A particle in a convex quadrilateral

The vertices are A(0, 0), B(3, 0), C(2, 1) and D(1, 1). Bound the lowest eigenvalue λ of the continuum −∇² with hard walls.

Bounds are rounded outwards (lower ones down, upper ones up), and mean energies are rounded up. Gaps and errors come from the printed bounds.

Each side has a linear function d that vanishes on it, and a point's distance from it is d/|∇d|.

side | function | length | value at (3/2, 1/2) | length/distance
AB | d₁ = y | 3 | 1/2 | 6
BC | d₂ = 3 − x − y | √2 | 1 | 2
CD | d₃ = 1 − y | 1 | 1/2 | 2
DA | d₄ = x − y | √2 | 1 | 2

The area is S = 2, the perimeter P = 6.8284, and the last column adds up to Q = 12.000. As d₁ + d₃ = 1, the inradius is R ≤ 1/(1 + 1) ≤ 0.5000. With j = 2.4048255… the first zero of J₀, the classical inequalities for convex regions give:

name | inequality | bound
Hersch | λ ≥ (π/2R)² | 9.869
Makai | λ ≥ (πP/4S)² | 7.190
Faber–Krahn | λ ≥ πj²/S | 9.084
Pólya–Szegő | λ ≤ j²Q/2S | 17.35
Pólya | λ ≤ (πP/2S)² | 28.77

Next, |∇ψ|² = (∂yψ)² + (∂xψ)². The longest chords in these directions are 1×(0, 1) (between D and (1, 0)) and 3×(1, 0) (between B and A). On a chord t×v, the squared derivative along v costs at least π²/t², so λ ≥ π²(1 + 1/9) ≥ 10.96.

Barta's bound is the infimum of −∇²φ/φ for a positive φ. With φ = d₁ d₂^0.3 d₃^0.8 d₄^0.3 that ratio is

0.42/d₂² + 0.16/d₃² + 0.42/d₄² + 0.6/(d₁d₂) + 1.6/(d₁d₃) + 0.6/(d₁d₄) − 0.48/(d₂d₃) − 0.48/(d₃d₄).

Exact Bernstein coefficients on 23 triangles show it to be at least 8.21. At (1.5, 0.6), where d = (0.6, 0.9, 0.4, 0.9), it is 8.259. This bound is below Hersch's.

Crouzeix–Raviart elements prove λ₂ ≥ 22.1, so Temple's bound is mean − variance/(22.1 − mean). The trial states are d₁d₂d₃d₄ times a polynomial. The mean energy and variance below belong to the polynomial that is best for Temple, and Rayleigh's upper bound has its own.

degree | terms | mean | variance | Temple | Rayleigh | gap/Rayleigh | time
0 | 1 | 19.20 | 450 | no bound | 19.20 | – | 8 ms
1 | 3 | 14.765 | 83.36 | 3.40 | 14.52 | 77% | 10 ms
2 | 6 | 13.75 | 39.7 | 8.99 | 13.48 | 33% | 10 ms
4 | 15 | 13.36 | 19.6 | 11.11 | 13.29 | 16% | 20 ms
6 | 28 | 13.32 | 14.7 | 11.64 | 13.26 | 12% | 30 ms
8 | 45 | 13.29 | 11.2 | 12.01 | 13.2463 | 9.3% | 60 ms

Lehmann–Goerisch with 541 quintic finite-element functions gives 13.24079 ≤ λ ≤ 13.24084. Measured from the latter, Temple's error at degree 8 is about 230 times Rayleigh's. At D, with 135.0°, ψ grows as r^1.33, but these polynomials as r².